Two-electron density-matrix bounds for singlet CaBe at 5.7 Å, (4e, 8o)

The bond is stretched from 3.35 to 5.7 Å. H is the Coulomb Hamiltonian of 4 electrons in the 8 natural orbitals of a ¹A₁ CASSCF/cc-pVDZ solution, with 10 inner orbitals (6 a₁, 2 b₁, 2 b₂) kept full. This finite model is defined by its integrals in double precision, and its lower bounds say nothing about the continuum.

Orbitals (C2v labels; main atomic weights):
1 (a₁): Ca 4sσ
2 (a₁): Be 2sσ
3 (a₁): σ; Be 2p 73%, Ca 4p 26%
4 (b₁), 5 (b₂): Be 2pπ
6 (b₁), 7 (b₂): Ca 4pπ
8 (a₁): σ*; Ca 4p 71%, Be 2p 27%

The determinant Φ with occupations |22000000⟩ lies at −691.3213 hartree. E is H's lowest singlet eigenvalue, in millihartree (mEh) from there, and −E will be called the correlation energy. How closely does each positivity condition bound E, and what does it forbid?

Energy bounds are rounded outwards (lower ones down, upper ones up). The gaps and percentages that follow come from the printed numbers, and are rounded down where marked ≥.

⟨H⟩ is linear in the one- and two-electron density matrices (the moments), so its minimum under conditions that every state obeys is a lower bound, here certified in interval arithmetic. The minimizing moments are called the optimum. With annihilators a, occupations n = a†a and their total N, ⟨B†B⟩ ≥ 0 for any linear combination B of monomials aa (D), a†a† (Q) or a†a (G). For aaa (T1) or a†aa (T2), the three-electron terms cancel in ⟨B†B + BB†⟩ ≥ 0. The moments are spin-invariant, and obey the sum rules ⟨X(N − 4)⟩ = ⟨XS_z⟩ = 0 for X = 1 or a†a. So the 4 electrons form 3 singlet and 3 triplet pairs, and the 12 holes 21 and 45. The 352 distinct moments fill blocks of these sizes.
operators | A₁ | A₂ | B₁ | B₂
D, Q, spin 0 | 16 | 4 | 8 | 8
D, Q, spin 1 | 8 | 4 | 8 | 8
G, spin 0 | 24 | 8 | 16 | 16
G, spin 1 | 24 | 8 | 16 | 16
T1, spin 1/2 | 52 | 32 | 42 | 42
T1, spin 3/2 | 12 | 16 | 14 | 14
T2, spin 1/2 | 160 | 96 | 128 | 128
T2, spin 3/2 | 64 | 48 | 56 | 56

H couples Φ by V = 69 mEh to a function with occupations |20020000⟩ that lies Δ = 329 above it, so those two alone reach about Δ/2 − √(V² + Δ²/4) = −14. Full CI (104 ¹A₁ functions) gives a state Ψ with the leading weights |22000000⟩ 0.822, |20020000⟩ 0.025, |20002000⟩ 0.025, |02000200⟩ 0.021, |02000020⟩ 0.021, |20200000⟩ 0.015 and occupations 1.822, 1.804, 0.068, 0.065, 0.065, 0.060, 0.060, 0.056. Ψ proves E ≤ −70.5107 and is numerically exact, so a lower bound's gap to that is its own slack. Among cheaper upper bounds, CISD (35 functions) gives −65.0 and CISDT (71 functions) gives −65.0.

In the ladder, Pauli caps each spin orbital at one electron. An eigenvalue is the least value of a condition's mean square over B with coefficients of norm 1, and the last column has those below −10⁻⁵ of the next two conditions, at each optimum.
conditions | E ≥ | gap | gap over −E | seconds | eigenvalues
D | −394 | 323.4893 | 459% | 0.1 | Q −0.99, G −2.0
D+Pauli | −394 | 323.4893 | 459% | 0.1 | Q −0.99, G −2.0
DQ | −174.5 | 103.9893 | 147% | 0.2 | G −0.98, T1 −0.19
DG | −70.761 | 0.2503 | 0.35% | 0.3 | T1 −0.015
DQG | −70.761 | 0.2503 | 0.35% | 0.4 | T1 −0.015, T2 −0.045
DQG+T1 | −70.744 | 0.2333 | 0.33% | 0.6 | T2 −0.026
DQG+T2 | −70.5155 | 0.0048 | 0.0068% | 3.6 | –
DQG+T1+T2 | −70.5155 | 0.0048 | 0.0068% | 4.0 | –

The D+Pauli optimum violates Q, for example on orbital 2 [Be 2sσ]. For B = a†₂↑a†₂↓, B†B = (1−n₂↑)(1−n₂↓) = 1 − n₂↑ − n₂↓ + n₂↑n₂↓ has the mean 0.085 in Ψ, but −0.547 in that optimum. In all, Q closes 68% of the D+Pauli gap. Imposing this inequality alone gives E ≥ −332, or 28% of the gain from Q.

The DQ optimum violates G, for example on orbitals 1 [Ca 4sσ] and 2 [Be 2sσ]. For B = a†₂↑a₁↓, B†B = n₁↓(1−n₂↑) = n₁↓ − n₁↓n₂↑ has the mean 0.077 in Ψ, but −0.267 in that optimum. In all, G closes 99.8% of the DQ gap. Imposing this inequality alone gives E ≥ −172.5, or 1.9% of the gain from G. All of G on these 2 orbitals gives E ≥ −168.8, or 5.5% of that gain.

Q adds next to nothing to DG.

T1 closes 6.8% of the DQG gap. Its eigenvalue −0.015 at that optimum belongs to B = 0.74 a₃↑a₁↓a₁↑ + 0.44 a₈↑a₁↓a₁↑ + 0.24 a₈↑a₂↓a₂↑ − 0.23 a₃↑a₂↓a₁↑ + 0.20 a₃↑a₂↑a₁↓ + …

The DQG optimum violates T2, for example on orbitals 1 [Ca 4sσ], 2 [Be 2sσ], 3 [σ] and 6 [Ca 4pπ]. Take B₁ = a†₁↓a₆↓a₃↑, B₂ = a†₂↓a₆↓a₃↑ and B₃ = a†₆↑a₃↑a₁↑ (braces are anticommutators).
rounded mean of | Ψ | DQG
{B₁†, B₁} = (1−n₁↓)n₃↑n₆↓ + n₁↓(1−n₃↑)(1−n₆↓) = n₁↓ − n₁↓n₃↑ − n₁↓n₆↓ + n₃↑n₆↓ | 0.8870 | 0.9134
{B₂†, B₂} = (1−n₂↓)n₃↑n₆↓ + n₂↓(1−n₃↑)(1−n₆↓) | 0.8693 | 0.8992
{B₃†, B₃} = n₁↑n₃↑(1−n₆↑) + (1−n₁↑)(1−n₃↑)n₆↑ | 0.0471 | 0.0226
{B₁†, B₂} = −[n₃↑n₆↓ − (1−n₃↑)(1−n₆↓)]a†₂↓a₁↓ = (1 − n₃↑ − n₆↓)a†₂↓a₁↓ | −0.0042 | −0.0034
{B₁†, B₃} = −[n₃↑ + (1−n₃↑)]a†₆↑a†₆↓a₁↓a₁↑ = −a†₆↑a†₆↓a₁↓a₁↑ | 0.1471 | 0.1465
{B₂†, B₃} = −[n₃↑ + (1−n₃↑)]a†₆↑a†₆↓a₂↓a₁↑ = −a†₆↑a†₆↓a₂↓a₁↑ | −0.0452 | −0.0458
For B = 2B₁ − B₂ − 12B₃, the last column gives ⟨B†B + BB†⟩ = 4×0.9134 + 0.8992 + 144×0.0226 + 4×0.0034 − 48×0.1465 − 24×0.0458 = −0.3104, against 3.0709 in Ψ. In all, T2 closes 98% of the DQG gap. Imposing this 3×3 block alone gains next to nothing. All of T2 on these 4 orbitals gives E ≥ −70.743, or 7.3% of the gain from T2.

The DQG+T1 optimum violates T2, for example on orbitals 1 [Ca 4sσ], 2 [Be 2sσ] and 3 [σ]. Take B₁ = a†₁↓a₃↑a₂↑ and B₂ = a†₂↓a₂↑a₁↑.
rounded mean of | Ψ | DQG+T1
{B₁†, B₁} = (1−n₁↓)n₂↑n₃↑ + n₁↓(1−n₂↑)(1−n₃↑) = n₁↓ − n₁↓n₂↑ − n₁↓n₃↑ + n₂↑n₃↑ | 0.0653 | 0.0371
{B₂†, B₂} = n₁↑n₂↑(1−n₂↓) + (1−n₁↑)(1−n₂↑)n₂↓ | 0.0002 | 0.0000
{B₁†, B₂} = −[n₂↑ + (1−n₂↑)]a†₂↓a†₃↑a₁↓a₁↑ = −a†₂↓a†₃↑a₁↓a₁↑ | 0.0004 | 0.0059
In the last column B₂ has a mean square of about zero, which by Cauchy–Schwarz leaves no room for such a cross term. For B = B₁ − 4B₂, ⟨B†B + BB†⟩ = 0.0371 + 16×0.0000 − 8×0.0059 = −0.0101, against 0.0653 in Ψ. In all, T2 closes 98% of the DQG+T1 gap. Imposing this 2×2 block alone gains next to nothing. All of T2 on these 3 orbitals gives E ≥ −70.734, or 4.4% of the gain from T2.

The optima's moments, here and above, are uncertified. In this selection, n with no arrow counts both spins, and S is an orbital's spin.
rounded mean of | Ψ | DQG+T1+T2 | DQG+T1 | DQG | DQ
n₁ | 1.822 | 1.822 | 1.820 | 1.820 | 1.000
n₂ | 1.804 | 1.804 | 1.803 | 1.804 | 1.002
n₃ | 0.068 | 0.068 | 0.068 | 0.068 | 0.236
n₄, n₅ | 0.065 | 0.065 | 0.065 | 0.065 | 0.382
n₆, n₇ | 0.060 | 0.060 | 0.060 | 0.060 | 0.382
n₈ | 0.056 | 0.056 | 0.057 | 0.058 | 0.235
a†₄↑a†₄↓a₂↓a₂↑ | −0.156 | −0.156 | −0.155 | −0.156 | 0.073
a†₆↑a†₆↓a₁↓a₁↑ | −0.147 | −0.147 | −0.147 | −0.147 | 0.073
a†₃↑a†₃↓a₂↓a₂↑ | −0.123 | −0.123 | −0.126 | −0.123 | 0.162
S₁·S₂ | −0.018 | −0.018 | −0.008 | −0.006 | −0.407
S₃·S₈ | −0.018 | −0.018 | −0.014 | −0.015 | 0.036

So −70.5155 ≤ E ≤ −70.5107. CISD provably holds at least 65.0/70.761 ≥ 91.8% of the correlation energy by DQG, and 65.0/70.5155 ≥ 92.1% by DQG+T1+T2.